Weighted Anderson clusters for the spin-½ Heisenberg distorted diamond chain

Each cell n ∈ ℤ has spins aₙ, bₙ and cₙ of length ½ (ħ = 1), and

H = Σₙ [aₙ·bₙ + cₙ·aₙ₊₁ + 2 bₙ·cₙ + 0.5 (aₙ·cₙ + bₙ·aₙ₊₁)].

Bound the ground-state energy per cell, e, by sharing each coupling among its copies in a finite cluster, equally and then optimally.

Gaps come from the printed, rounded bounds.

If the translates of K add up to H, then e is at least K's lowest level. All bounds are verified and rounded outwards. On the consecutive sites a₁, b₁, c₁, a₂ (written a₁…a₂), equal shares give

K = a₁·b₁ + c₁·a₂ + 2 b₁·c₁ + (1/2) (a₁·c₁ + b₁·a₂).

For total spin 0, with a₁ + b₁ of length 0 or 1, the matrix is [[−3/2, √3/4], [√3/4, −1]]. The sectors of K begin at −1.75 for total spin 0 (2 multiplets), −1.531 for 1 (3) and 1.25 for 2 (1). So e ≥ −1.75.

On a₁…b₂, equal shares give

K = (1/2) (a₁·b₁ + a₂·b₂ + a₁·c₁ + b₁·a₂) + c₁·a₂ + 2 b₁·c₁.

The sectors of K begin at −1.903 for total spin ½ (5 multiplets), −1.412 for 3/2 (4) and 1.25 for 5/2 (1). The lowest is a root of 4λ⁴ + 12λ³ + 6λ² − 5λ − 1. So e ≥ −1.903.

The lowest multiplet has ⟨a₁·b₁⟩ = −0.01 and ⟨a₂·b₂⟩ = −0.73. To first order, moving part of a positive coupling to a copy with a higher mean raises the level. Optimizing and rounding gives

K = 0.9 a₁·b₁ + 0.1 a₂·b₂ + c₁·a₂ + 2 b₁·c₁ + 0.5 a₁·c₁ + 0.5 b₁·a₂.

The sectors of K begin at −1.7133 for total spin ½, −1.502 for 3/2 and 1.25 for 5/2. The lowest is a root of 400λ⁴ + 1200λ³ + 656λ² − 468λ − 139. So e ≥ −1.714.

Matrix-product states of bond dimension χ give e ≤ −1.632 (χ = 2), −1.6632 (χ = 4), −1.6664 (χ = 8), −1.6668 (χ = 16) and −1.6669 (χ = 32 to 48). For 13 of the 29 clusters tried, picked by their results, the table has the lower bound with equal shares, that level's total spin, and the bound with optimized shares. A gap is the distance to −1.6669 as a fraction of |e| ≈ 1.6669.

cluster | spins | states | equal shares | total spin | gap | optimized | gap | time
a₁…a₂ | 4 | 16 | −1.75 | 0 | 5.0% | −1.75 | 5.0% | 0.01 s
b₁…c₂ | 5 | 32 | −1.711 | ½ | 2.6% | −1.711 | 2.6% | 0.01 s
a₁…c₂ | 6 | 64 | −1.902 | 0 | 14% | −1.711 | 2.6% | 0.02 s
a₁…a₃ | 7 | 128 | −1.686 | ½ | 1.1% | −1.684 | 1.0% | 0.03 s
a₁…b₃ | 8 | 256 | −1.819 | 0 | 9.1% | −1.684 | 1.0% | 0.09 s
a₁…c₃ | 9 | 512 | −1.741 | ½ | 4.4% | −1.680 | 0.79% | 0.1 s
a₁…a₄ | 10 | 1024 | −1.693 | 0 | 1.6% | −1.680 | 0.79% | 0.4 s
b₁…c₄ | 11 | 2048 | −1.731 | ½ | 3.8% | −1.6768 | 0.59% | 0.3 s
a₁…c₄ | 12 | 4096 | −1.730 | 0 | 3.8% | −1.6768 | 0.59% | 2 s
b₁…a₅ | 12 | 4096 | −1.730 | 0 | 3.8% | −1.6768 | 0.59% | 1 s
c₁…b₅ | 12 | 4096 | −1.905 | 0 | 14% | −1.677 | 0.61% | 2 s
a₁…a₅ | 13 | 8192 | −1.680 | ½ | 0.79% | −1.6728 | 0.35% | 2 s
a₁…b₅ | 14 | 16384 | −1.754 | 0 | 5.2% | −1.6728 | 0.35% | 9 s

So −1.6728 ≤ e ≤ −1.6669. The lower bound comes from the row a₁…a₅, by a separate certificate that is not printed. Optimized, b₁…c₄ already beats the −1.680 of 13 spins with equal shares. On b₁…c₄ optimizing gains 0.0542. With the rest kept equal, reweighting aₙ·bₙ and cₙ·aₙ₊₁ alone recovers 64% of the unrounded gain; bₙ·cₙ alone, 87%; aₙ·cₙ and bₙ·aₙ₊₁ alone, 12% (separate gains need not add up).

On a₁…a₅, the rounded shares below, listed from left to right, prove e ≥ −1.6737. This cluster's −1.6728 in the table above uses the shares before rounding. At the optimum, some state of the lowest level gives all copies of a term one mean. The means are uncertified.

term | copies' means at equal shares | new shares | common mean at the optimum | trial state
aₙ·bₙ | −0.42, −0.27, −0.29, −0.39 | 0.07, 0.31, 0.4, 0.22 | −0.326 | −0.315
cₙ·aₙ₊₁ | −0.39, −0.29, −0.27, −0.42 | 0.23, 0.39, 0.31, 0.07 | −0.326 | −0.315
bₙ·cₙ | −0.56, −0.63, −0.63, −0.56 | 0.29, 0.71, 0.71, 0.29 | −0.603 | −0.609
aₙ·cₙ | 0.22, 0.16, 0.17, 0.21 | 0.01, 0.14, 0.21, 0.14 | 0.185 | 0.180
bₙ·aₙ₊₁ | 0.21, 0.17, 0.16, 0.22 | 0.14, 0.21, 0.13, 0.02 | 0.185 | 0.180

Periodic rings have the uncertified energies per cell −1.6350 for 3 cells (above [−1.6728, −1.6669]), −1.6765 for 4 (below) and −1.6552 for 5 (above).

With coupling J on aₙ·cₙ and bₙ·aₙ₊₁, the cluster a₁…b₂ has these rounded best shares. The upper bounds use χ ≤ 16.

J | equal-share bound | shares of aₙ·bₙ | e ≥ | e ≤
0.25 | −1.943 | 0.75, 0.25 | −1.825 | −1.758
0.75 | −1.891 | 1, 0 | −1.625 | −1.579
1 | −1.925 | 1, 0 | −1.5 | −1.499999
1.5 | −2.354 | 1, 0 | −2.25 | −1.907